One biased qubit and one mode with anisotropic coupling

With Pauli matrices X, Y, Z and an untruncated oscillator a, in units of a's quantum,
H = 0.5(X + Z) + a†a + [(0.6X + 0.3iY)a† + h.c.].
Bound the ground energy E from below, by sums of squares and by constraints on the ground state's moments.

Bounds are rounded outwards (lower ones down, upper ones up). Gaps and percentages come from the printed numbers, unless stated otherwise.

H is real. A Ritz state with up to 8 quanta gives E ≤ −1.07722148, which is S ≈ 0.370 below the uncoupled level at −0.707. Dropping the square A†A with A = 0.6X + 0.3iY + a leaves −0.45 + 0.5X + 0.86Z, so E ≥ −1.4448, a gap of 0.99 S.

Any other squares A†A may be dropped too, if what remains acts on the qubit alone. Letting A combine a, a† and qubit operators of the same symmetry gives −1.1148, closing 90% of that gap. Further terms in A, the best pair first, with the runners-up in brackets:
Za and Za†: −1.0837, 98% closed (in their place, the pair with Xa would reach about −1.1126 and that with iYa −1.1148).
Xa and Xa†: −1.07757, 99.9% closed (in their place, the pair with iYa would reach about −1.07757).

Pruned and rounded, such a certificate is H = R + Σ Qᵢⱼvᵢ†vⱼ, with Q positive semidefinite and given by its lower triangle:
v = (X, iY, Z, a, a†, Za, Za†),
Q = [0.311; −0.279, 0.531; −0.149, 0.25, 0.183; 0.199, 0.088, 0.095, 0.485; 0.102, −0.152, −0.095, −0.018, 0.054; −0.001, 0.209, −0.048, 0.029, 0, 0.444; −0.061, 0.09, 0.048, 0, −0.029, 0.018, 0.017].
Expanding reproduces H's terms with oscillators, here up to adjoints:
Xa: 0.199 + 0.102 + 0.209 + 0.09 = 0.6
iYa: 0.001 − 0.061 − 0.088 − 0.152 = −0.3
a†a: 0.485 + 0.054 + 0.444 + 0.017 = 1
a: −0.048 + 0.048 = 0
Za: 0.095 − 0.095 = 0
a²: −0.018 + 0.018 = 0
Za†a: 2·0.029 − 2·0.029 = 0
What remains is R = −1.096, so E ≥ −1.096. This short version closes 95% of the first gap.

Allowing every A that is linear in the oscillator is the same as minimizing ⟨H⟩ over moments of degree 2 with all ⟨A†A⟩ ≥ 0, and gives −1.07757. An eigenstate also has ⟨[H, O]⟩ = 0, which that optimum violates. For example, with shares from unrounded bounds:
[H, Xa] = −0.6 + 0.3Z − Xa + iYa − 0.6(Za² − Za†a) has the mean 0.0071. Imposed alone, it closes 7.0% of what is left.
[H, iYa] = 0.3 − 0.6Z + Xa − Za − iYa − 1.2(Za² + Za†a) has the mean 0.0094. Imposed alone, it closes 3.1% of what is left.
[H, Za] = −0.3X − 0.6iY − iYa − Za + 0.6(Xa² − Xa†a) − 1.2i(Ya² + Ya†a) has the mean 0.0061. Imposed alone, it closes 2.9% of what is left.
A ground state has ⟨O†[H, O]⟩ ≥ 0 as well, since O cannot lower its energy. One case limits the fourth moment:
O = a²: ⟨1.2Xa†²a + 0.6iYa†²a + 2a†²a²⟩ ≤ 0.

In the table O runs over the products whose commutator fits the degree, and ⟨Oᵢ†[H, Oⱼ]⟩ is a positive matrix.
constraints | moments | lower bound | gap/S | time
degree 2: squares | 13 | −1.07757 | 9.4e-4 | 10 ms
and [H, O] | 13 | −1.07744 | 5.9e-4 | 10 ms
and O†[H, O] | 13 | −1.07744 | 5.9e-4 | 20 ms
degree 4: squares alone | 32 | −1.07757 | 9.4e-4 | 30 ms
and O†[H, O] for O = a² | 32 | −1.077236 | 3.9e-5 | 20 ms
and [H, O] | 32 | −1.0772307 | 2.5e-5 | 20 ms
and O†[H, O] | 32 | −1.07722150* | 5.4e-8 | 30 ms
*Proved, but the solver was too inaccurate to tell whether these constraints give more.
Squares of degree 4 alone gain nothing, as their quartic terms cannot cancel. The solver's residuals are bounded with the ground state's ‖aᵏψ‖ ≤ 0.9ᵏ, which follows from taking those powers for O. Maximizing ⟨H⟩ under the last row's constraints gives E ≤ −1.0772214 with no trial state.

With ⟨H⟩ held below the Ritz bound, the sixth row encloses these moments of the equal mixture of ground states:
moment | first row's optimum (uncertified) | proved
⟨X⟩ | −0.725 | [−0.7270, −0.7268]
⟨Z⟩ | −0.524 | [−0.5237, −0.5236]
⟨Xa⟩ | −0.485 | [−0.4832, −0.4831]
⟨iYa⟩ | 0.203 | [0.2032, 0.2033]
⟨a²⟩ | 0.230 | [0.2288, 0.2290]
⟨a†a⟩ | 0.250 | [0.2497, 0.2499]